Ground-state bootstrap of two coupled Kerr oscillators with three-photon driving

Bosonic modes a and b have, with no cut-off on the number of quanta,
  H = a†²a² − 2a†a − 0.25(a†³ + a³) + 0.5b†²b² − 3b†b − 0.25(a†b† + ab) + 0.25(a†b + b†a).
Bound its lowest eigenvalue E₀ on both sides.

Bounds, including derived ones, are rounded outwards (lower ones down, upper ones up). Widths and growth factors come from the printed numbers.

Means are taken in a ground state, averaged over complex conjugation, so they are real. The equations of motion are
  [a, H] = 2a†a² − 0.75a†² − 2a − 0.25b† + 0.25b
  [b, H] = b†b² − 0.25a† + 0.25a − 3b
Stationarity, ⟨[O, H]⟩ = 0, gives
  O = a: 2⟨a†a²⟩ − 0.75⟨a²⟩ − 2⟨a⟩ = 0
  O = b: ⟨b†b²⟩ − 3⟨b⟩ = 0
  O = a²: 4⟨a†a³⟩ − 1.5⟨a†a²⟩ − 2⟨a²⟩ + 0.5⟨ab⟩ − 0.5⟨b†a⟩ − 1.5⟨a⟩ = 0
  O = a†b: −2⟨a†b†a²⟩ + ⟨b†²ab⟩ + 0.75⟨a²b⟩ − 0.25⟨a²⟩ + 0.25⟨a†a⟩ − ⟨b†a⟩ + 0.25⟨b²⟩ − 0.25⟨b†b⟩ = 0
  O = ab: 2⟨a†a²b⟩ + ⟨b†ab²⟩ − 0.75⟨b†a²⟩ + 0.25⟨a²⟩ − 0.25⟨a†a⟩ − 5⟨ab⟩ + 0.25⟨b²⟩ − 0.25⟨b†b⟩ − 0.25 = 0
No operator lowers the ground energy, so ⟨O†[H, O]⟩ ≥ 0:
  O = a: −2⟨a†²a²⟩ + 0.75⟨a³⟩ + 2⟨a†a⟩ + 0.25⟨ab⟩ − 0.25⟨b†a⟩ ≥ 0
  O = a†: 2⟨a†²a²⟩ − 0.75⟨a³⟩ + 2⟨a†a⟩ − 0.25⟨ab⟩ + 0.25⟨b†a⟩ − 2 ≥ 0
  O = b: −⟨b†²b²⟩ + 0.25⟨ab⟩ − 0.25⟨b†a⟩ + 3⟨b†b⟩ ≥ 0
  O = b†: ⟨b†²b²⟩ − 0.25⟨ab⟩ + 0.25⟨b†a⟩ − ⟨b†b⟩ − 3 ≥ 0
  O = a†a: 2.25⟨a³⟩ + 0.25⟨ab⟩ − 0.25⟨b†a⟩ ≥ 0
  O = a†b: 2⟨a†²b†a²b⟩ − ⟨a†b†²ab²⟩ − 0.75⟨b†a³b⟩ + 0.25⟨a†a²b⟩ − 0.25⟨a†b†a²⟩ + 5⟨a†b†ab⟩ − 0.25⟨b†ab²⟩ + 0.25⟨b†²ab⟩ − ⟨b†²b²⟩ + 0.5⟨ab⟩ − 0.25⟨b†a⟩ + ⟨b†b⟩ ≥ 0

For a short certificate, H equals −11.9 + v†Gv, where the positive pivots of G's Gaussian elimination show that it is a sum of squares:
  v = (a², b†b, a†a, b, a, b†, a†, 1), G = [0.282, 0, 0, 0, −0.0164, 0, −0.25, 0.169; 0, 0.5, 0, 0, 0, 0, 0, −1.92; 0, 0, 0.718, −0.118, −0.1786, 0.118, 0.195, −1.66; 0, 0, −0.118, 0.305, 0.224, 0, −0.219, 0.276; −0.0164, 0, −0.1786, 0.224, 0.197, −0.031, −0.169, 0.408; 0, 0, 0.118, 0, −0.031, 0.035, 0.026, −0.276; −0.25, 0, 0.195, −0.219, −0.169, 0.026, 0.405, −0.603; 0.169, −1.92, −1.66, 0.276, 0.408, −0.276, −0.603, 11.46], pivots ≈ 0.28, 0.50, 0.72, 0.29, 0.019, 0.0026, 0.0048, 0.15
So E₀ ≥ −11.9.

By themselves, squares O†O with O above degree 2 add nothing, since their leading terms can't cancel. They count in the rows that impose both ⟨O†O⟩ ≥ 0 and ⟨O†[H, O]⟩ ≥ 0. The table has the least and greatest ⟨H⟩ that the constraints allow, for all O up to a degree, from exactly checked semidefinite duals. The width between them is relative to 1.63, the best upper bound's gain over the best coherent state, whose energy is about −8.191.

constraints | free moments | lower | upper | width | seconds
squares only | 37 | −10.47 | none | — | 0.03
both, degree 2 | 55 | −10.47 | −3.24 | 4.4 | 0.1
both, degree 3 | 129 | −9.909 | −7.86 | 1.3 | 2
both, degree 4 | 241 | −9.8267 | −9.50 | 0.20 | 25

A trial state with 30 oscillator states a mode gives E₀ ≤ −9.8169. With constraints left out at degree 3, each bound's distance from the opposite end of the best interval, [−9.8267, −9.8169], grows by the factor in brackets:

restriction | lower | upper
O above degree 2 only annihilates | −10.17 (×3.8) | −3.24 (×3.3)
O above degree 2 has at most one creation operator | −10.09 (×3.0) | −3.28 (×3.3)
no O above degree 2 mixes modes | −9.99 (×1.9) | −7.15 (×1.4)
⟨O†[H, O]⟩ ≥ 0 only to degree 2, stationarity kept | −9.94 (×1.3) | −3.30 (×3.3)
⟨O†O⟩ only to degree 2 | −10.46 (×7.0) | −7.72 (×1.1)

With ⟨H⟩ at most the trial state's energy, the constraints bound other means, beside uncertified values.

mean of | certified at degree 3 | an optimum with squares only
a†a | [1.74, 2.02] | 2.19
b†b | [3.50, 3.94] | 3.71
a†²a² | [2.02, 2.90] | 2.96
a† + a | [−0.95, −0.16] | −0.30
a†² + a² | [−2.10, −1.14] | −0.98
a†b + b†a | [−4.4, −2.9] | −3.58
a†b† + ab | [3.0, 4.6] | 3.56
a†b†ab | [6.3, 7.8] | 8.14

The best coherent state, rounded to a = −0.6 + 1.2i and b = −1.8i, gives E₀ ≤ −8.179. On the Fock states |1, 3⟩, |1, 5⟩, |2, 4⟩, |3, 3⟩, |3, 5⟩,
  H = [−8, 0, −0.5√2, 0, 0; 0, −7, 0.25√10, 0, 0; −0.5√2, 0.25√10, −8, 0.5√3, −0.25√15; 0, 0, 0.5√3, −6, 0; 0, 0, −0.25√15, 0, −5],
and the vector (0.6, −0.36, 1, −0.27, 0.23) gives E₀ ≤ −9.17. The ratio ⟨a†²a²⟩/⟨a†a⟩² is in [0.49, 0.96], so the number distribution is narrower than Poisson's.